38 particles with the Gaussian core exp(−4r²) in a periodic 2D cell

38 identical classical particles lie in a periodic cell of area 38, which is a square. They and their images interact by v(r) = exp(−4r²). Enclose e₀, the least value of the energy per particle e.

Bounds, including those on the frustration, are rounded outwards (lower ones down, upper ones up). Gaps come from the printed bounds.

The edges are 6.164, 6.164, and the wave exp(2πik·x) with indices (n₁ n₂) has k² = q/38, where q = n₁² + n₂². Take Ewald's split v = s + w with s = v and w = 0, as this Gaussian is narrow, and let a hat denote the Fourier transform. Then e = b + ½ Σ s(r) + ½ Σ m ŵ(k). The first sum is over a particle's partners and images, averaged over particles, and the second over k ≠ 0, with m = |Σ exp(2πik·x)|²/1444. The constant is b = [ŵ(0) − w(0)]/2 = 0. Both sums are nonnegative, so e₀ ≥ 0.

A Bravais lattice fits if its reciprocal basis has integer indices with determinant ±38. The best found are:
basis | q | first three r (partners) | ½ Σ s | e, at most
(2 −6) (5 4) | 40, 41 | 1.026 (2), 1.039 (2), 1.181 (2) | 0.031982 | 0.03199
(1 6) (6 −2) | 37, 40 | 0.987 (2), 1.026 (2), 1.308 (2) | 0.036341 | 0.03635
(5 −3) (1 7) | 34, 50 | 0.946 (2), 1.147 (2), 1.17 (2) | 0.03729 | 0.03729
(5 2) (4 −6) | 29, 52 | 0.874 (2), 1.17 (2), 1.308 (2) | 0.05254 | 0.0526
None of 304 numerical descents beats the first.

Following Delsarte and Yudin, move a function g(x) = Σ g_k cos(2πk·x)/38 from the first sum to the second. Both stay nonnegative if g lies below s summed over images and g_k ≥ −ŵ(k), and the bound rises by [g₀ − g(0)]/2. Linear programs find g, and Taylor bounds on boxes prove the inequality. Gaps are relative to the 0.0320 between b and the upper bound. The relaxed (dual) optimum can give an unused wave an impossible m ≤ −0.002, and the first with k² < 5.5 is named.
q up to | waves | lower bound | gap | violated | seconds
10 | 36 | 0.0032 | 90% | m(3 2) = −0.54 | 0.09
25 | 80 | 0.02320 | 27% | m(5 1) = −0.29 | 0.2
41 | 136 | 0.02910 | 9.0% | m(6 5) = −0.28 | 0.2
85 | 276 | 0.02986 | 6.7% | m(8 5) = −0.077 | 0.5
125 | 400 | 0.03017 | 5.7% | m(8 8) = −0.038 | 0.9
185 | 592 | 0.03021 | 5.6% | m(13 5) = −0.013 | 0.5
So 0.03021 ≤ e₀ ≤ 0.03199.

Some waves of the best certificate, with m averaged over those related by symmetry (uncertified; 0 means zero within the solvers' tolerance):
indices | number | q | k | g_k | m, relaxed | m, trial
(1 0) | 4 | 1 | 0.162 | 0.251 | 0 | 0
(1 1) | 4 | 2 | 0.229 | 0.228 | 0 | 0
(2 0) | 4 | 4 | 0.324 | 0.190 | 0 | 0
(4 3) | 8 | 25 | 0.811 | 0.0132 | 0 | 0
(5 0) | 4 | 25 | 0.811 | 0.0137 | 0 | 0
(5 1) | 8 | 26 | 0.827 | 0.0117 | 0 | 0
(5 2) | 8 | 29 | 0.874 | 0.00659 | 0 | 0
(4 4) | 4 | 32 | 0.918 | 0.00324 | 0 | 0
(5 3) | 8 | 34 | 0.946 | 0.0019 | 0 | 0
(6 0) | 4 | 36 | 0.973 | 0.00031 | 0 | 0
(6 1) | 8 | 37 | 0.987 | 0.00017 | 0 | 0
(6 2) | 8 | 40 | 1.026 | 0 | 0.14 | 0.25
(5 4) | 8 | 41 | 1.039 | 0 | 0.19 | 0.25
(6 3) | 8 | 45 | 1.088 | 0 | 0.19 | 0
(7 0) | 4 | 49 | 1.136 | 0 | 0.25 | 0
(5 5) | 4 | 50 | 1.147 | 0 | 0.057 | 0
(7 1) | 8 | 50 | 1.147 | 0 | 0.092 | 0
(6 4) | 8 | 52 | 1.170 | 0.00022 | 0 | 0
(7 2) | 8 | 53 | 1.181 | 0.00036 | 0 | 0.25
(7 3) | 8 | 58 | 1.235 | 0.00087 | 0 | 0
Over all waves, and from unrounded values, the trial's ½ Σ (ŵ + g_k) m is 28% of the gap, with 20% from (7 2), and its pairs' s − g is the rest.

The infinite triangular crystal has e = 0.02960. This cell provably frustrates it, by between 0.00061 and 0.0024 per particle.